Gap of an XYZ ferromagnet at its factorizing field on the Lieb lattice

Spins ½ sit on the Lieb lattice (each corner site has 4 neighbours; each edge site has 2 neighbours). H sums a term h over the bonds: P + (3/2)Q, where P projects on |↑↑⟩ − 3|↓↓⟩ and Q on the singlet. Bound the least nonzero level Δ in the limit of large tori.

All bounds are rounded outwards (lower ones down, upper ones up). The percentage width comes from the printed bounds.

In Pauli matrices, h = 5/8 − (21/40)XX′ − (9/40)YY′ − (1/8)ZZ′ − (1/5)(Z + Z′). The two uniform products of |↑⟩ ± (√3/3)|↓⟩ have zero energy, and overlap by 1/2 per site.

Upper bounds. Call one ground state's spin 0 and the orthogonal spin 1. Then h gives 01 the energy 21/20 and 11 the energy 2/5, with amplitude −9/20 for 01 ↔ 10 and −√3/5 for 01 ↔ 11. Waves of a few flips become orthogonal to both ground states on large tori. One flip spread evenly over all sites costs 8/3 × 3/5 = 8/5. The normalized uniform waves of one flip on corner sites, one flip on edge sites and two on bonds have the matrix [[21/5,−9√2/10,−2√3/5], [−9√2/10,21/10,−√6/5], [−2√3/5,−√6/5,23/5]], whose lowest level gives Δ ≤ 1.34. The best one-flip Bloch wave found gives Δ ≤ 1.51. Bloch waves of all configurations within 1, 2, 3 moves of one flip (7, 23, 79 per cell, 0.03 s) give 1.34, 1.28, 1.26, and 86.2% of the best one's weight is on single flips. Allowing up to 5 moves gains nothing in the first 3 digits.

Lower bounds come from H² ≥ γH. In H², products of disjoint bonds are ≥ 0, and adjacent ones obey {h,h′} ≥ −c(h + h′), with c set by the worse parity sector of three spins:
on ↓↑↑, ↑↓↑, ↑↑↓, ↓↓↓: h + h′ = [[17,−15,0,−6], [−15,30,−15,0], [0,−15,17,−6], [−6,0,−6,36]]/20, {h,h′} = [[60,−255,261,−198], [−255,450,−255,180], [261,−255,60,−198], [−198,180,−198,648]]/400, c = 201/340
Also h ≤ h² ≤ (3/2)h. So each bond is left with γ = 1 − 4 × 201/340 ≈ −1.4, which proves nothing.

Knabe's argument squares the star of bonds at each site, which counts each adjacent pair once and each h² twice. The star of 4 at corner sites has gap ≥ 0.614 (a root of 400x⁴ − 4680x³ + 17993x² − 24852x + 9504) and the star of 2 at edge sites has gap (67 − √1609)/40 ≥ 0.672. Then each bond is left with γ = 0.614 + 0.672 − 3/2 ≈ −0.21, which proves nothing.
The octagons of bonds have gap ≥ 0.624. Square each instead, with weight 1/2 so that no product is overcounted, correct the count of h², and pay c for the adjacent pairs left over. Then each bond is left with γ = 1 × 0.624 − 2 × 201/340 ≈ −0.56, which proves nothing.

A semidefinite program instead splits H² − γH, sharing out its nearby products and each P and Q among clusters so that every cluster's operator is ≥ 0:
clusters added | shapes so far | unknown weights | Δ ≥ | seconds
three connected sites | 2 | 4 | fails (≈ −0.92) | 0.01
a site with its neighbours and all their mutual bonds | 3 | 7 | 0.181 | 0.02
loops of 8 sites | 4 | 15 | 0.480 | 0.5
all connected sets of 4 | 6 | 27 | 0.480 | 0.6
all connected sets of 5 | 11 | 69 | 0.574 | 0.8
Without the products of disjoint bonds, the last row would give 0.200.

So 0.574 ≤ Δ ≤ 1.26, a width of 54% of the upper bound.